Two qubits with antisymmetric exchange, and one mode with transverse coupling

With Pauli matrices X, Y, Z and an untruncated oscillator a, in units of a's quantum,
H = X₁Z₂ − Z₁X₂ + a†a + 0.6(X₁ + X₂)(a + a†).
Bound the ground energy E from below, by sums of squares and by constraints on the ground state's moments.

Bounds are rounded outwards (lower ones down, upper ones up). Gaps and percentages come from the printed numbers, unless stated otherwise.

H is real and commutes with Y₁Y₂(−1)^(a†a). A Ritz state with up to 12 quanta gives E ≤ −2.36159838, which is S ≈ 0.362 below the uncoupled level at −2.000. Dropping the square A†A with A = 0.6(X₁ + X₂) + a leaves −0.72 − 0.72X₁X₂ + X₁Z₂ − Z₁X₂, so E ≥ −2.8457, a gap of 1.3 S.

Any other squares A†A may be dropped too, if what remains acts on the qubits alone. Letting A combine a, a† and qubit operators of the same symmetry gives −2.4060, closing 91% of that gap. Further terms in A, the best pair first, with the runners-up in brackets:
X₁X₂a and X₁X₂a†: −2.3646, 99% closed (in their place, the pair with Y₁Y₂a would reach about −2.3764 and that with X₁Z₂a −2.3767).
Y₁Y₂a and Y₁Y₂a†: −2.36206, 99.9% closed (in their place, the pair with Z₁Z₂a would reach about −2.36206 and that with iY₁a −2.36424).

Pruned and rounded, such a certificate is H = R + Σ Qᵢⱼvᵢ†vⱼ, with Q positive semidefinite and given by its lower triangle:
v = (X₁, X₂, iX₁Y₂, iY₁X₂, iY₁Z₂, a, a†, X₁X₂a, X₁X₂a†),
Q = [0.418; 0.298, 0.508; −0.253, −0.408, 0.392; 0.301, 0.193, −0.204, 0.243; −0.061, −0.062, 0.088, −0.065, 0.033; 0.218, 0.24, −0.237, 0.175, −0.061, 0.164; 0.218, 0.24, −0.237, 0.175, −0.061, 0.163, 0.164; 0.292, 0.36, −0.158, 0.117, 0.028, 0.109, 0.109, 0.582; −0.172, −0.196, 0.158, −0.117, 0.028, −0.109, −0.109, −0.163, 0.09].
Expanding reproduces H's terms with oscillators, for example:
X₁a: 0.218 + 0.218 + 0.36 − 0.196 = 0.6
X₂a: 0.292 − 0.172 + 0.24 + 0.24 = 0.6
a†a: 0.164 + 0.164 + 0.582 + 0.09 = 1
Z₁a: −0.117 + 0.117 = 0
Z₂a: 0.158 − 0.158 = 0
iX₁Y₂a: 0.237 − 0.237 = 0
iY₁X₂a: −0.175 + 0.175 = 0
iY₁Z₂a: 0.061 − 0.061 = 0
iZ₁Y₂a: −0.028 + 0.028 = 0
a²: 0.163 − 0.163 = 0
What remains is R = −1.848 − 0.378X₁X₂ + 0.184X₁Z₂ + 0.124Y₁Y₂ − 0.222Z₁X₂ + 0.286Z₁Z₂, whose lowest eigenvalue gives E ≥ −2.39. This short version closes 94% of the first gap.

Allowing every A that is linear in the oscillator is the same as minimizing ⟨H⟩ over moments of degree 2 with all ⟨A†A⟩ ≥ 0, and gives −2.36202. An eigenstate also has ⟨[H, O]⟩ = 0, which that optimum violates. Of the most violated cases, these four gain most, with shares from unrounded bounds:
[H, X₂a] = −0.6 − 0.6X₁X₂ − X₂a + 2iX₁Y₂a has the mean 0.0025. Imposed alone, it closes under 1% of what is left.
[H, X₁a] = −0.6 − 0.6X₁X₂ − X₁a − 2iY₁X₂a has the mean 0.0025. Imposed alone, it closes under 1% of what is left.
[H, iY₁Z₂a] = 0.6(Y₁Y₂ − Z₁Z₂) − 2Z₁a − iY₁Z₂a + 1.2(Y₁Y₂a² + Y₁Y₂a†a − Z₁Z₂a² − Z₁Z₂a†a) has the mean 0.0025. Imposed alone, it closes under 1% of what is left.
[H, iZ₁Y₂a] = 0.6(Y₁Y₂ − Z₁Z₂) + 2Z₂a − iZ₁Y₂a + 1.2(Y₁Y₂a² + Y₁Y₂a†a − Z₁Z₂a² − Z₁Z₂a†a) has the mean 0.0025. Imposed alone, it closes under 1% of what is left.
A ground state has ⟨O†[H, O]⟩ ≥ 0 as well, since O cannot lower its energy. One case limits the fourth moment:
O = a²: ⟨1.2(X₁a†²a + X₂a†²a) + 2a†²a²⟩ ≤ 0.

In the table O runs over the products whose commutator fits the degree, and ⟨Oᵢ†[H, Oⱼ]⟩ is a positive matrix. A row keeps the bound from a subset of its constraints if that came out higher.
constraints | moments | lower bound | gap/S | time
degree 2: squares | 27 | −2.36202 | 0.0012 | 8 ms
and [H, O] | 27 | −2.36171 | 3.1e-4 | 10 ms
and O†[H, O] | 27 | −2.36171 | 3.1e-4 | 20 ms
degree 4: squares alone | 65 | −2.36202 | 0.0012 | 30 ms
and O†[H, O] for O = a² | 65 | −2.361646 | 1.3e-4 | 20 ms
and [H, O] | 65 | −2.361614 | 4.3e-5 | 20 ms
and O†[H, O] | 65 | −2.36159867* | 8.0e-7 | 90 ms
*Proved, but the solver was too inaccurate to tell whether these constraints give more.
Squares of degree 4 alone gain nothing, as their quartic terms cannot cancel. The solver's residuals are bounded with the ground state's ‖aᵏψ‖ ≤ 1.2ᵏ, which follows from taking those powers for O. Maximizing ⟨H⟩ under the last row's constraints gives E ≤ −2.3615981 with no trial state.

With ⟨H⟩ held below the Ritz bound, the sixth row encloses these moments of the equal mixture of ground states:
moment | first row's optimum (uncertified) | proved
⟨X₁Z₂⟩ | −0.812 | [−0.8121, −0.8118]
⟨Z₁X₂⟩ | 0.812 | [0.8118, 0.8121]
⟨X₁a⟩ | −0.469 | [−0.4677, −0.4671]
⟨X₂a⟩ | −0.469 | [−0.4677, −0.4671]
⟨a²⟩ | 0.562 | [0.5605, 0.5612]
⟨a†a⟩ | 0.386 | [0.3837, 0.3845]